Critical couplings of the finite-range well r³(1 − r), from Birman–Schwinger traces

In the continuum in three dimensions, H = −∇² − g v(r) (ħ = 1, mass ½), with v(r) = r³(1 − r) for r < 1 and v = 0 beyond. Bound states with ℓ = 0 appear at couplings g₁ < g₂ < …. Bound the first two from the sums Tₙ = Σⱼ gⱼ⁻ⁿ, then repeat for ℓ = 1 and for ℓ = 2.

Bounds are rounded outwards (lower ones down, upper ones up). Percentages come from the printed numbers.

At zero energy the radial function is f, with f″ + 2f′/r = −g v f and f(0) = 1. It joins 1/r at r = 1 when the Jost function D(g) = f(1) + f′(1) vanishes. In f = Σ(−g)ⁿfₙ, with f₀ = 1, the step from v fₙ to fₙ₊₁ turns r^p into r^(p+2)/((p + 2)(p + 3)). With D = Σ(−g)ⁿdₙ, so that dₙ₊₁ = ∫₀¹ r v fₙ dr:

v f₀ = r³ − r⁴
f₁ = r⁵/30 − r⁶/42
d₁ = 1/5 − 1/6 = 1/30 ≈ 0.03333333
v f₁ = r⁸/30 − 2r⁹/35 + r¹⁰/42
f₂ = r¹⁰/3300 − r¹¹/2310 + r¹²/6552
d₂ = 1/300 − 2/385 + 1/504 = 17/138600 ≈ 0.0001226551
d₃ = 1873/11027016000, d₄ ≈ 1.230371×10⁻¹⁰

Decimals are shown rounded, and later steps use unrounded values. D is the determinant Π(1 − g/gⱼ) of a positive kernel, so T₁ = d₁, T₂ = d₁T₁ − 2d₂, and so on by Newton's identities:

T₂ = 1/900 − 17/69300 = 1/1155 ≈ 0.0008658009
T₃ = 1/34650 − 17/4158000 + 1873/3675672000 = 59/2333760 ≈ 0.00002528109
T₄ ≈ 8.427030×10⁻⁷ − 1.061949×10⁻⁷ + 5.661852×10⁻⁹ − 4.921485×10⁻¹⁰ ≈ 7.416778×10⁻⁷

Positivity means Tₙ^(−1/n) < g₁ < Tₙ₋₁/Tₙ. By Bonferroni's inequalities, the first zero of D cut off at order n is a lower bound for odd n and an upper one for even n. A validated node count gives 34.0759912 < g₁ < 34.0759913, and brackets give each printed bound's relative error, from the middle of that interval.

n | Tₙ^(−1/n) | Tₙ₋₁/Tₙ | zero at order n
1 | 30.0 (12%) | none | 30.0 (12%)
2 | 33.985 (0.27%) | 38.5 (13%) | 34.34 (0.77%)
3 | 34.0722 (0.011%) | 34.25 (0.51%) | 34.0695 (0.019%)
4 | 34.07580 (0.00056%) | 34.087 (0.032%) | 34.076089 (0.00029%)

Four traces also define a 2×2 Ritz problem, (T₁ − gT₂)(T₃ − gT₄) = (T₂ − gT₃)², or g² − 941.0546g + 30909.76 = 0. Its roots G₁ ≈ 34.0801 and G₂ ≈ 906.97 give g₁ ≤ 34.0801, 2.7 times closer than T₃/T₄, and g₂ ≤ 907. Taking G₂⁻⁴ ≈ 1.48×10⁻¹² out of T₄ gives g₁ ≥ 34.07582, barely above 34.07580. Taking G₁⁻² ≈ 0.00086099 out of T₂ gives g₂ ≥ 455, which is 9.5% below the node count's g₂ ≈ 502.70.

For ℓ = 1, the divisor is (p + 2)(p + 5) and D = f(1) + f′(1)/3:
v f₀ = r³ − r⁴
f₁ = r⁵/40 − r⁶/54
d₁ = 1/15 − 1/18 = 1/90 ≈ 0.01111111
v f₁ = r⁸/40 − 47r⁹/1080 + r¹⁰/54
f₂ = r¹⁰/5200 − 47r¹¹/166320 + r¹²/9720
d₂ = 1/1200 − 47/35640 + 1/1944 = 31/1069200 ≈ 0.00002899364
d₃ ≈ 3.285589×10⁻⁸, d₄ ≈ 2.068521×10⁻¹¹
T₂ = 1/8100 − 31/534600 = 7/106920 ≈ 0.00006546951
T₃ = 7/9622800 − 31/96228000 + 58693/595458864000 = 1091/2165304960 ≈ 5.038551×10⁻⁷
T₄ ≈ 5.598390×10⁻⁹ − 1.898199×10⁻⁹ + 3.65065×10⁻¹⁰ − 8.2741×10⁻¹¹ ≈ 3.982515×10⁻⁹
Then g² − 1641.039g + 191179.7 = 0, so 125.882 ≤ g₁ ≤ 126.21 and, from T₂, 610 ≤ g₂ ≤ 1515.

For ℓ = 2, the divisor is (p + 2)(p + 7) and D = f(1) + f′(1)/5:
v f₀ = r³ − r⁴
f₁ = r⁵/50 − r⁶/66
d₁ = 1/25 − 1/30 = 1/150 ≈ 0.006666667
v f₁ = r⁸/50 − 29r⁹/825 + r¹⁰/66
f₂ = r¹⁰/7500 − 29r¹¹/145200 + r¹²/13464
d₂ = 1/2500 − 29/45375 + 1/3960 = 73/5445000 ≈ 0.00001340680
d₃ ≈ 1.279873×10⁻⁸, d₄ ≈ 7.099669×10⁻¹²
T₂ = 1/22500 − 73/2722500 = 4/226875 ≈ 0.00001763085
T₃ = 2/17015625 − 73/816750000 + 145009/3776652000000 = 2539/38148000000 ≈ 6.655657×10⁻⁸
T₄ ≈ 4.437105×10⁻¹⁰ − 2.363732×10⁻¹⁰ + 8.53248×10⁻¹¹ − 2.83987×10⁻¹¹ ≈ 2.642634×10⁻¹⁰
Then g² − 2564.411g + 579147.7 = 0, so 248.03 ≤ g₁ ≤ 250.3 and, from T₂, 775 ≤ g₂ ≤ 2315.

In these two cases node counts give g₁ ≈ 125.912 and 248.31, and g₂ ≈ 718.56 and 963.31, so g₂/g₁ goes from 14.8 to 5.71 and 3.88. Bargmann's 1/T₁ now falls short of g₁ by 29% and 40%, and T₂^(−1/2) by 1.8% and 4.1%. Since 250.3 < 455, the first ℓ = 2 level binds before the second ℓ = 0 level.